A correlation in the three-state Potts model with couplings of both signs on the prismatic pentagonal lattice with two types of bond

The infinite prismatic pentagonal lattice has sites A, B and C in each cell (x,y). With a bare letter meaning cell 0, the bonds of type 1 are the translates of A–B, A–B(−1,0), A–C(0,−1) and B–C; those of type 2 are the translates of C–C(1,0). Each site has one of the colours a, b, c, and δᵢⱼ is 1 for equal colours and 0 otherwise. The Boltzmann weight has a factor 3^δᵢⱼ for each bond of type 1 and (1/3)^δᵢⱼ for each bond of type 2. Bound ⟨δᵢⱼ⟩ on sites C and C(1,0), averaged over the lattice's symmetries, in any periodic Gibbs state.

Bounds are rounded outwards (lower ones down, upper ones up), and the gaps between them come from the printed numbers.

Averaging over lattice symmetries and permuting the colours keeps a state Gibbs. In a Gibbs state any finite set of free sites has Boltzmann probabilities given its boundary (the Dobrushin–Lanford–Ruelle equations), but the boundary's distribution is unknown. So any quantity's average lies between its least and greatest conditional mean, and terms that average to zero by symmetry may be added to it first. The tables give these conditional means, with one boundary state for each distinct row of means, and in each ⟨X⟩ is the wanted average.

Let site 0 = C be free, with the boundary 1 = A(0,1), 2 = B, 3 = C(1,0), 4 = C(−1,0). Take X = (δ₀₃ + δ₀₄)/2.
boundary | odds a:b:c | X
aaaa | 1:1:1 | 1/3
aaab | 9:1:3 | 5/13
aabb | 81:1:9 | 1/91
aabc | 27:1:1 | 1/29
abaa | 1:9:3 | 1/13
abac | 3:9:1 | 2/13
abcc | 27:27:1 | 1/55
X is least at aabb, so ⟨X⟩ ≥ 1/91. X is greatest at aaab, so ⟨X⟩ ≤ 5/13.

Let sites 0 = C(0,−1) and 1 = A be free, with the boundary 2 = B(0,−1), 3 = C(1,−1), 4 = C(−1,−1), 5 = B, 6 = B(−1,0). Take X = (δ₀₃ + δ₀₄)/2, Y = δ₀₁ and V = δ₀₂. By symmetry ⟨Y⟩ = ⟨V⟩.
boundary | odds aa:ab:ac:ba:bb:bc:ca:cb:cc | X | Y | V | X − (1/8)(Y − V) | X − (1/2)(Y − V)
aaaaa | 27:1:1:27:9:3:27:3:9 | 29/107 | 45/107 | 29/107 | 0.252 | 0.196
aaaab | 9:3:1:9:27:3:9:9:9 | 13/79 | 45/79 | 13/79 | 0.114 | −0.038
aaabb | 3:9:1:3:81:3:3:27:9 | 13/139 | 93/139 | 13/139 | 0.022 | −0.194
aaabc | 1:1:1:1:9:3:1:3:9 | 3/29 | 19/29 | 3/29 | 0.034 | −0.172
aabaa | 81:3:3:9:3:1:27:3:9 | 50/139 | 93/139 | 87/139 | 0.354 | 47/139
aabab | 27:9:3:3:9:1:9:9:9 | 26/79 | 45/79 | 39/79 | 0.320 | 0.291
aabac | 9:1:3:1:1:1:3:1:9 | 8/29 | 19/29 | 13/29 | 0.250 | 0.172
aabbb | 9:27:3:1:27:1:3:27:9 | 34/107 | 45/107 | 39/107 | 0.311 | 0.290
aabbc | 9:9:9:1:9:3:3:9:27 | 20/79 | 45/79 | 27/79 | 0.225 | 0.139
aabcc | 9:3:27:1:3:9:3:3:81 | 26/139 | 93/139 | 39/139 | 0.138 | −0.007
abbaa | 729:27:27:9:3:1:81:9:27 | 13/913 | 69/83 | 783/913 | 16/913 | 0.027
abbab | 243:81:27:3:9:1:27:27:27 | 13/445 | 279/445 | 351/445 | 0.049 | 0.110
abbac | 81:9:27:1:1:1:9:3:27 | 1/53 | 109/159 | 39/53 | 0.025 | 0.044
abbbb | 81:243:27:1:27:1:9:81:27 | 29/497 | 135/497 | 351/497 | 0.113 | 0.276
abbbc | 81:81:81:1:9:3:9:27:81 | 13/373 | 171/373 | 243/373 | 0.059 | 0.131
abbcc | 81:27:243:1:3:9:9:9:243 | 13/625 | 327/625 | 351/625 | 0.026 | 0.040
abcaa | 243:9:9:9:3:1:9:1:3 | 13/287 | 249/287 | 261/287 | 0.051 | 0.066
abcab | 81:27:9:3:9:1:3:3:3 | 11/139 | 93/139 | 117/139 | 0.101 | 0.165
abcbb | 27:81:9:1:27:1:1:9:3 | 7/53 | 19/53 | 39/53 | 0.179 | 0.321
abcbc | 27:27:27:1:9:3:1:3:9 | 13/107 | 45/107 | 81/107 | 0.164 | 0.290
X − (1/8)(Y − V) is least at abbaa, so ⟨X⟩ ≥ 16/913. X − (1/2)(Y − V) is greatest at aabaa, so ⟨X⟩ ≤ 47/139.

Using every such identity gives a linear program for the boundary states' probabilities. Each row below adds one set of free sites, which replaces any that it contains. Gaps are relative to |⟨δᵢⱼ⟩ − 1/3|, the distance from random states, which is 0.173 at the Monte Carlo estimate ⟨δᵢⱼ⟩ ≈ 0.160.
region added | unknowns | ⟨δᵢⱼ⟩ ≥ | ⟨δᵢⱼ⟩ ≤ | gap | time
each single site | 12 | 0.010 | 0.385 | 217% | <0.01 s
B(−1,0), A | 18 | 0.016 | 0.385 | 213% | <0.01 s
C(0,−1), A | 35 | 0.047 | 0.313 | 154% | 0.01 s
C, C(1,0) | 79 | 0.080 | 0.290 | 121% | 0.03 s
A, B, A(1,0) | 94 | 0.083 | 0.277 | 112% | 0.04 s
B(0,−1), C(0,−1), A | 113 | 0.087 | 0.272 | 107% | 0.04 s
B(−1,0), A, B, A(1,0) | 158 | 0.100 | 0.234 | 77% | 0.08 s
C(0,−1), C(1,−1), A, B, A(1,0) | 310 | 0.126 | 0.229 | 60% | 0.8 s
C(1,−1), A, B, A(1,0), B(1,0), A(2,0) | 436 | 0.130 | 0.229 | 57% | 3 s

In row 7, the range is [0.022, 0.526] from one region and its own symmetries alone, the same with identities between single sites and [0.094, 0.263] with those between pairs. Using translations as the only lattice symmetry gives [0.093, 0.250]. The largest shifts, in total variation, that each neighbour alone can cause in a site's distribution sum to as much as 4×6/13 ≈ 1.85, so Dobrushin's criterion does not apply. With the weight 3^(δᵢⱼ) changed to w^(δᵢⱼ), row 7 gives [0.118, 0.178] at w = 3/2, [0.107, 0.190] at w = 2, [0.101, 0.384] at w = 5 and [0.102, 0.607] at w = 8.